Keeping one direction of a positive remainder for a sech-type well in two-dimensional hyperbolic space

(a) A particle in two-dimensional hyperbolic space of curvature −1 has H = −∇² + V with V = −20 sech⁴r (ħ²/2m = 1), where r is the distance from a fixed point. E₀ is its lowest energy. Compare V with a solvable potential, then improve that bound by the Cauchy–Schwarz inequality.
(b) As in (a), with V = −36 sech⁴r.
(c) As in (a), with V = −60 sech⁴r.

Bounds are rounded outwards (lower ones down, upper ones up). Percentages come from the rounded numbers as printed.

(a) The ground state has no node, so work among radial states. Here ∇²ψ = ψ″ + ψ′ coth r, with weight sinh r. Put y = sech²r ∈ (0, 1], so that y′ = −2y tanh r, tanh²r = 1 − y and V = −20y².

With the Pöschl–Teller potential V₀ = −30y, H₀ has levels eₙ = 1/4 − (9/2 − 2n)² for n < 9/4, and a continuum from 1/4. It has φ = sech⁵r at energy e₀ = −20 and a gap Δ = 14 above it. The remainder P = V − V₀ is nonnegative,
  V − V₀ = 30y − 20y² = y(30 − 20y) ≥ 0
and dropping it gives E₀ ≥ −20.

Keep instead P ≥ |Pφ⟩⟨Pφ|/⟨P⟩ and H₀ ≥ e₀ + Δ(1 − |φ⟩⟨φ|). Their sum exceeds e₀ by at least the lower eigenvalue δ of a 2 × 2 matrix on the span of φ and Pφ, with trace Δ + ⟨P²⟩/⟨P⟩ and determinant Δ⟨P⟩. Averaging over the normalized φ², ⟨yⁿ⁺¹⟩/⟨yⁿ⟩ = (2n + 9)/(2n + 11), so ⟨y⟩ = 9/11, ⟨y²⟩ = 9/13, ⟨y³⟩ = 3/5 and ⟨y⁴⟩ = 9/17. Then
  ⟨P⟩ = ⟨30y − 20y²⟩ = 270/11 − 180/13 = 1530/143
  ⟨P²⟩ = ⟨900y² − 1200y³ + 400y⁴⟩ = 8100/13 − 720 + 3600/17 = 25380/221
  trace = 14 + (25380/221)/(1530/143) = 7148/289 and determinant = 21420/143
so E₀ ≥ −20 + δ = −20 + 3574/289 − √((3574/289)² − 21420/143) > −9.408. From above, φ itself gives E₀ ≤ −20 + 1530/143 = −1330/143 < −9.300.

Take ψ = (1 + 5y/2)φ with φ = (sech r)^(7/2), so that ψ′/φ = (−7/2 − 55y/4) tanh r. Averaging over the normalized φ², ⟨yⁿ⁺¹⟩/⟨yⁿ⟩ = (n + 3)/(n + 4), so ⟨y⟩ = 3/4, ⟨y²⟩ = 3/5, ⟨y³⟩ = 1/2 and ⟨y⁴⟩ = 3/7. Then
  norm = ⟨1 + 5y + 25y²/4⟩ = 1 + 15/4 + 15/4 = 17/2
  kinetic = ⟨49/4 + 84y + 1485y²/16 − 3025y³/16⟩ = 49/4 + 63 + 891/16 − 3025/32 = 1165/32
  potential = ⟨−20y² − 100y³ − 125y⁴⟩ = −12 − 50 − 375/7 = −809/7
and E₀ ≤ (1165/32 − 809/7)/(17/2) = −17733/1904 < −9.313.

So −9.408 ≤ E₀ ≤ −9.313, a gap of 0.99% of the binding energy (9.57 below the continuum at 1/4). Numerically (uncertified) E₀ ≈ −9.3195. On the same scale the lower bounds −20.000 and −9.408 miss it by 112% and 0.92%, and the upper bounds −9.300 and −9.313 by 0.20% and 0.068%. The projection recovers 99.2% of what dropping P lost.

(b) Put y = sech²r ∈ (0, 1], so that y′ = −2y tanh r, tanh²r = 1 − y and V = −36y².

With the Pöschl–Teller potential V₀ = −143y/4, H₀ has levels eₙ = 1/4 − (5 − 2n)² for n < 5/2, and a continuum from 1/4. It has φ = (sech r)^(11/2) at energy e₀ = −99/4 and a gap Δ = 16 above it. The remainder P = V − V₀ + 1/4 is nonnegative,
  V − V₀ + 1/4 = 1/4 + 143y/4 − 36y² = (1 − y)(1/4 + 36y) ≥ 0
and dropping it gives E₀ ≥ −99/4 − 1/4 = −25.

Averaging over the normalized φ², ⟨yⁿ⁺¹⟩/⟨yⁿ⟩ = (n + 5)/(n + 6), so ⟨y⟩ = 5/6, ⟨y²⟩ = 5/7, ⟨y³⟩ = 5/8 and ⟨y⁴⟩ = 5/9. Then
  ⟨P⟩ = ⟨1/4 + 143y/4 − 36y²⟩ = 1/4 + 715/24 − 180/7 = 727/168
  ⟨P²⟩ = ⟨1/16 + 143y/8 + 20161y²/16 − 2574y³ + 1296y⁴⟩ = 1/16 + 715/48 + 100805/112 − 6435/4 + 720 = 8821/336
  trace = 16 + (8821/336)/(727/168) = 32085/1454 and determinant = 1454/21
so E₀ ≥ −25 + δ = −25 + 32085/2908 − √((32085/2908)² − 1454/21) > −21.213. From above, φ itself gives E₀ ≤ −25 + 727/168 = −3473/168 < −20.672.

Take ψ = (1 + y)φ with φ = (sech r)^(13/2), so that ψ′/φ = (−13/2 − 17y/2) tanh r. Averaging over the normalized φ², ⟨yⁿ⁺¹⟩/⟨yⁿ⟩ = (n + 6)/(n + 7), so ⟨y⟩ = 6/7, ⟨y²⟩ = 3/4, ⟨y³⟩ = 2/3 and ⟨y⁴⟩ = 3/5. Then
  norm = ⟨1 + 2y + y²⟩ = 1 + 12/7 + 3/4 = 97/28
  kinetic = ⟨169/4 + 273y/4 − 153y²/4 − 289y³/4⟩ = 169/4 + 117/2 − 459/16 − 289/6 = 1147/48
  potential = ⟨−36y² − 72y³ − 36y⁴⟩ = −27 − 48 − 108/5 = −483/5
and E₀ ≤ (1147/48 − 483/5)/(97/28) < −20.986.

So −21.213 ≤ E₀ ≤ −20.986, a gap of 1.5% of the zero-point energy (15.0). Numerically (uncertified) E₀ ≈ −21.0087. On the same scale the lower bounds −25.000 and −21.213 miss it by 27% and 1.4%, and the upper bounds −20.672 and −20.986 by 2.2% and 0.15%. The projection recovers 95% of what dropping P lost.

(c) Put y = sech²r ∈ (0, 1], so that y′ = −2y tanh r, tanh²r = 1 − y and V = −60y².

With the Pöschl–Teller potential V₀ = −255y/4, H₀ has levels eₙ = 1/4 − (7 − 2n)² for n < 7/2, and a continuum from 1/4. It has φ = (sech r)^(15/2) at energy e₀ = −195/4 and a gap Δ = 24 above it. The remainder P = V − V₀ is nonnegative,
  V − V₀ = 255y/4 − 60y² = y(255/4 − 60y) ≥ 0
and dropping it gives E₀ ≥ −195/4.

Averaging over the normalized φ², ⟨yⁿ⁺¹⟩/⟨yⁿ⟩ = (n + 7)/(n + 8), so ⟨y⟩ = 7/8, ⟨y²⟩ = 7/9, ⟨y³⟩ = 7/10 and ⟨y⁴⟩ = 7/11. Then
  ⟨P⟩ = ⟨255y/4 − 60y²⟩ = 1785/32 − 140/3 = 875/96
  ⟨P²⟩ = ⟨65025y²/16 − 7650y³ + 3600y⁴⟩ = 50575/16 − 5355 + 25200/11 = 17045/176
  trace = 24 + (17045/176)/(875/96) = 9522/275 and determinant = 875/4
so E₀ ≥ −195/4 + δ = −195/4 + 4761/275 − √((4761/275)² − 875/4) > −40.437. From above, φ itself gives E₀ ≤ −195/4 + 875/96 = −3805/96 < −39.635.

The state ψ = (sech r)^a has ⟨yⁿ⁺¹⟩/⟨yⁿ⟩ = (2a + 2n − 1)/(2a + 2n + 1), and kinetic energy 2a²/(2a + 1). So ⟨H⟩ = 2a²/(2a + 1) − 60(2a − 1)/(2a + 3), which has a minimum near a = 9.47, and a = 9 gives E₀ ≤ 162/19 − 340/7 = −5326/133 < −40.045.

So −40.437 ≤ E₀ ≤ −40.045, a gap of 2.0% of the zero-point energy (19.9). Numerically (uncertified) E₀ ≈ −40.0763. On the same scale the lower bounds −48.750 and −40.437 miss it by 44% and 1.8%, and the upper bounds −39.635 and −40.045 by 2.2% and 0.16%. The projection recovers 96% of what dropping P lost.